Proving Temple's hypothesis for ¹Σ⁺, ³Σ⁺ and ³Π in OB¹¹⁺ at R = 0.3 bohr

Two electrons move in the continuum around fixed nuclei: O and B are a distance R apart, where R = 0.3. In atomic units Ĥ = h₁ + h₂ + 1/r₁₂, with h = −∇²/2 − 8/r_O − 5/r_B. Energies omit the nuclear repulsion, 40/0.3 ≈ 133.333. The point group is C∞v, of whose rotations about the z axis only multiples of 45° are used to sort the states. In each of the sectors ¹Σ⁺ (totally symmetric), ³Σ⁺ and ³Π (transforming like x), the levels are E₀ ≤ E₁ ≤ …, with each multiplet counted once. How much repulsion must a bound on E₁ keep for Temple's inequality to bound E₀?

Bounds are rounded outwards (lower ones and ρ down, upper ones up). Gaps and widths come from the printed numbers, and the gaps are rounded up.

For a normalized ψ of K symmetrized correlated Gaussians, λ = ⟨Ĥ⟩ is an upper bound and r = (Ĥ − λ)ψ is the residual. If λ < ρ ≤ E₁, then (Ĥ − E₀)(Ĥ − ρ) ≥ 0, which gives Temple's E₀ ≥ λ − ‖r‖²/(ρ − λ). Even with half its kinetic energy, h is certified to stay above −83. So with T the electrons' kinetic energy and any s > 0, Ĥ + c ≥ (T + s)/2 for c = 166 + s/2. Dividing the product by Ĥ + c discounts the residual's short wavelengths, and gives the weighted bound E₀ ≥ λ − μ(ρ + c)/(ρ − λ) for a certified μ ≥ 2⟨r|(T + s)⁻¹|r⟩. Both norms are rounded up far enough to cover the rounding of λ.

The states of h below −4.2 are counted by the eigenvalues above 1 of its Birman–Schwinger kernel. Expanding that in 1300 Sturmians, with a bound on the rest, shows that eigenvalue number 31 is at most 0.929, so there are only 30: 10×σ + 6×π + 3×δ + φ. Gaussian orbitals |i⟩ approximate those, and 3×σ + 2×π more, marked °, allow for correlation. Bounds on their residuals prove h ≥ Σ eᵢ|i⟩⟨i| − 4.2(1 − P), where P projects on all 37. These are the main ones used below, with their radius about the centre of charge, their mean inverse distance from each kind of centre (which shows where they sit) and their e:

orbital | √⟨r²⟩ | ⟨1/r_O⟩ | ⟨1/r_B⟩ | e
1σ | 0.221 | 7.68 | 4.13 | −49.937
2σ | 0.353 | 3.90 | 5.22 | −26.917
1π | 0.489 | 2.63 | 2.43 | −18.367
3σ | 0.661 | 2.35 | 1.81 | −15.775
4σ | 0.93 | 1.55 | 1.78 | −10.590
2π | 0.85 | 1.48 | 1.50 | −9.557
3π | 1.1 | 1.26 | 1.20 | −8.564
6σ | 1.3 | 1.15 | 0.97 | −7.682
7σ | 1.7 | 0.85 | 0.93 | −5.732
4π | 1.7 | 0.83 | 0.83 | −5.346
10σ | 2.3 | 0.68 | 0.60 | −4.534
11σ° | 0.76 | 4.11 | 6.30 | −0.452
7π° | 0.76 | 2.70 | 3.47 | −0.121
12σ° | 0.66 | 4.21 | 4.35 | 0.365
8π° | 0.81 | 4.07 | 2.49 | 0.374
13σ° | 0.79 | 7.16 | 2.85 | 2.185

Without repulsion a configuration has its bare energy, the sum of its e. A state with an electron outside P is only known to lie above −49.937 − 4.2 = −54.137, a ceiling on every bound from these orbitals. Bazley's projection restores part of the repulsion: by Cauchy–Schwarz, 1/r₁₂ is at least the operator that is (Q r₁₂ Q)⁻¹ on a set Q of configurations and 0 elsewhere, so that replacement lowers every level. A bound is set either by an eigenvalue of the matrix inside Q or by something left outside. Q starts from the lowest two configurations. Each later step adds the lowest one outside if that holds the bound down, and otherwise the one that gains most at that step. The first few give a certificate: with their bare energies D on a diagonal and a rounded matrix M ≥ Q r₁₂ Q, completing squares in D + M⁻¹ − x leaves as many negative ones as there are eigenvalues below x. That is done with the exact M⁻¹ and shown rounded, without terms under 0.0005, and rounding M and x can leave it a little below the table's row for the same configurations. The conclusions use each table's last row, and not these short certificates. Each table also shows how far below λ the two bounds on E₀ fall with that ρ, rounded up.

¹Σ⁺ has 13·14/2 (σ⊗σ) + 8·9/2 (π⊗π) + 3·4/2 (δ⊗δ) + 1·2/2 (φ⊗φ) = 134 configurations. With K = 256 (54 s), λ = −95.0627203, ‖r‖² = 16.3, s = 50, c = 191 and μ = 7.58×10⁻⁶.

added to Q | its bare energy | ρ set by | ρ | ρ − λ | Temple gap | weighted gap
nothing |  | 1σ 2σ | −76.86 | 18.2027203 | 0.896 | 0.0000476
(1σ)² | −49.937 − 49.937 = −99.874 | 1σ 2σ | −76.86 | 18.2027203 | 0.896 | 0.0000476
1σ 2σ | −49.937 − 26.917 = −76.854 | Q's matrix | −73.91 | 21.1527203 | 0.771 | 0.0000420
1σ 4σ | −49.937 − 10.590 = −60.527 | Q's matrix | −73.82 | 21.2427203 | 0.768 | 0.0000419
1σ 11σ° | −49.937 − 0.452 = −50.389 | Q's matrix | −73.70 | 21.3627203 | 0.764 | 0.0000417
1σ 7σ | −49.937 − 5.732 = −55.669 | Q's matrix | −73.60 | 21.4627203 | 0.760 | 0.0000415
1σ 12σ° | −49.937 + 0.365 = −49.572 | Q's matrix | −73.58 | 21.4827203 | 0.759 | 0.0000415
all 134 |  | Q's matrix | −73.28 | 21.7827203 | 0.749 | 0.0000410

Dropping the repulsion already gives ρ > λ. For the first three, with x = −73.821:

rows of M | rows of M⁻¹, to four decimals | diagonal of D + M⁻¹ − x
0.273  −0.042  −0.011 | 3.7409  0.4804  0.0996 | −22.3121
−0.042  0.348  −0.101 | 0.4804  3.0320  0.3461 | −0.0010
−0.011  −0.101  0.900 | 0.0996  0.3461  1.1512 | 14.4452

The quadratic form is about −22.312(v₁ − 0.022v₂ − 0.004v₃)² + 14.446(v₃ + 0.024v₂)² + 0.0009v₂². Outside Q nothing is below 1σ 3σ at −65.712, so E₁ ≥ −73.821, against the table's −73.82.

³Σ⁺ has 13·12/2 (σ⊗σ) + 8·7/2 (π⊗π) + 3·2/2 (δ⊗δ) = 109 configurations. With K = 256 (52 s), λ = −74.243517, ‖r‖² = 17.4, s = 50, c = 191 and μ = 2.53×10⁻⁵.

added to Q | its bare energy | ρ set by | ρ | ρ − λ | Temple gap | weighted gap
nothing |  | 1σ 3σ | −65.72 | 8.523517 | 2.05 | 0.000372
1σ 2σ | −49.937 − 26.917 = −76.854 | 1σ 3σ | −65.72 | 8.523517 | 2.05 | 0.000372
1σ 3σ | −49.937 − 15.775 = −65.712 | Q's matrix | −64.16 | 10.083517 | 1.73 | 0.000319
1σ 6σ | −49.937 − 7.682 = −57.619 | Q's matrix | −64.10 | 10.143517 | 1.72 | 0.000317
1σ 13σ° | −49.937 + 2.185 = −47.752 | Q's matrix | −64.06 | 10.183517 | 1.71 | 0.000316
1σ 10σ | −49.937 − 4.534 = −54.471 | Q's matrix | −64.02 | 10.223517 | 1.71 | 0.000315
1π 8π° | −18.367 + 0.374 = −17.993 | Q's matrix | −64.01 | 10.233517 | 1.71 | 0.000314
all 109 |  | Q's matrix | −63.95 | 10.293517 | 1.70 | 0.000313

Dropping the repulsion already gives ρ > λ. For the first three, with x = −64.104:

rows of M | rows of M⁻¹, to four decimals | diagonal of D + M⁻¹ − x
0.442  −0.018  −0.005 | 2.2654  0.0682  0.0181 | −10.4846
−0.018  0.643  −0.171 | 0.0682  1.6150  0.2175 | 0.0070
−0.005  −0.171  1.271 | 0.0181  0.2175  0.8161 | 7.3011

The quadratic form is about −10.485(v₁ − 0.007v₂ − 0.002v₃)² + 7.301(v₃ + 0.030v₂)² + 0.0009v₂². Outside Q nothing is below 1σ 4σ at −60.527, so E₁ ≥ −64.104, against the table's −64.10.

³Π has 13·8 (σ⊗π) + 8·3 (π⊗δ) + 3·1 (δ⊗φ) = 131 configurations. With K = 256 (72 s), λ = −66.04740, ‖r‖² = 22.1, s = 50, c = 191 and μ = 7.96×10⁻⁵. This ψ also reaches ³Φ, which Bazley's bound puts above −54.444.

added to Q | its bare energy | ρ set by | ρ | ρ − λ | Temple gap | weighted gap
nothing |  | 1σ 2π | −59.50 | 6.54740 | 3.38 | 0.00160
1σ 1π | −49.937 − 18.367 = −68.304 | 1σ 2π | −59.50 | 6.54740 | 3.38 | 0.00160
1σ 2π | −49.937 − 9.557 = −59.494 | 1σ 3π | −58.51 | 7.53740 | 2.94 | 0.00140
1σ 3π | −49.937 − 8.564 = −58.501 | Q's matrix | −58.28 | 7.76740 | 2.85 | 0.00137
1σ 4π | −49.937 − 5.346 = −55.283 | Q's matrix | −58.23 | 7.81740 | 2.83 | 0.00136
1σ 7π° | −49.937 − 0.121 = −50.058 | Q's matrix | −58.18 | 7.86740 | 2.81 | 0.00135
1σ 8π° | −49.937 + 0.374 = −49.563 | Q's matrix | −58.16 | 7.88740 | 2.81 | 0.00135
all 131 |  | Q's matrix | −58.14 | 7.90740 | 2.80 | 0.00134

Dropping the repulsion already gives ρ > λ. For the first three, with x = −58.275:

rows of M | rows of M⁻¹, to four decimals | diagonal of D + M⁻¹ − x
0.516  −0.027  −0.133 | 2.0043  0.0581  0.2454 | −8.0247
−0.027  0.821  0.026 | 0.0581  1.2206  −0.0222 | 0.0016
−0.133  0.026  1.080 | 0.2454  −0.0222  0.9567 | 0.7307

The quadratic form is about −8.025(v₁ − 0.007v₂ − 0.031v₃)² + 0.738(v₃ − 0.028v₂)² + 0.0015v₂². Outside Q nothing is below 1σ 4π at −55.283, so E₁ ≥ −58.275.

Below, E₀ is enclosed by λ and the smallest gap. Separate Ritz calculations bound E₁ from above. The width of E₀'s enclosure is given relative to the ionization energy (the ion's ground energy, from a separate trial function, less this level's upper bound: −49.932 + 95.062 = 45.130 for ¹Σ⁺, −49.932 + 74.243 = 24.311 for ³Σ⁺, −49.932 + 66.047 = 16.115 for ³Π).

sector | leading configurations of E₀ → E₁ (uncertified) | E₀ | width | E₁ | E₁ − E₀
¹Σ⁺ | (1σ)² (over 99%) → 1σ 2σ (99%) | [−95.0627613, −95.0627203] | 0.000091% | [−73.28, −72.933] | [21.782, 22.130]
³Σ⁺ | 1σ 2σ (over 99%) → 1σ 3σ (over 99%) | [−74.243830, −74.243517] | 0.0013% | [−63.95, −63.914] | [10.293, 10.330]
³Π | 1σ 1π (over 99%) → 1σ 2π (99%) | [−66.04874, −66.04740] | 0.0083% | [−58.14, −58.078] | [7.907, 7.971]

The second Ritz value of ψ's Gaussians, −63.894 in ³Σ⁺ and −57.851 in ³Π, is above E₁ and would be a false ρ. The lowest triplet is ³Σ⁺, as the same methods give ³Π ≥ −66.04874, ³Δ ≥ −57.758, ³Φ ≥ −54.444 and at least −54.137 in every other sector.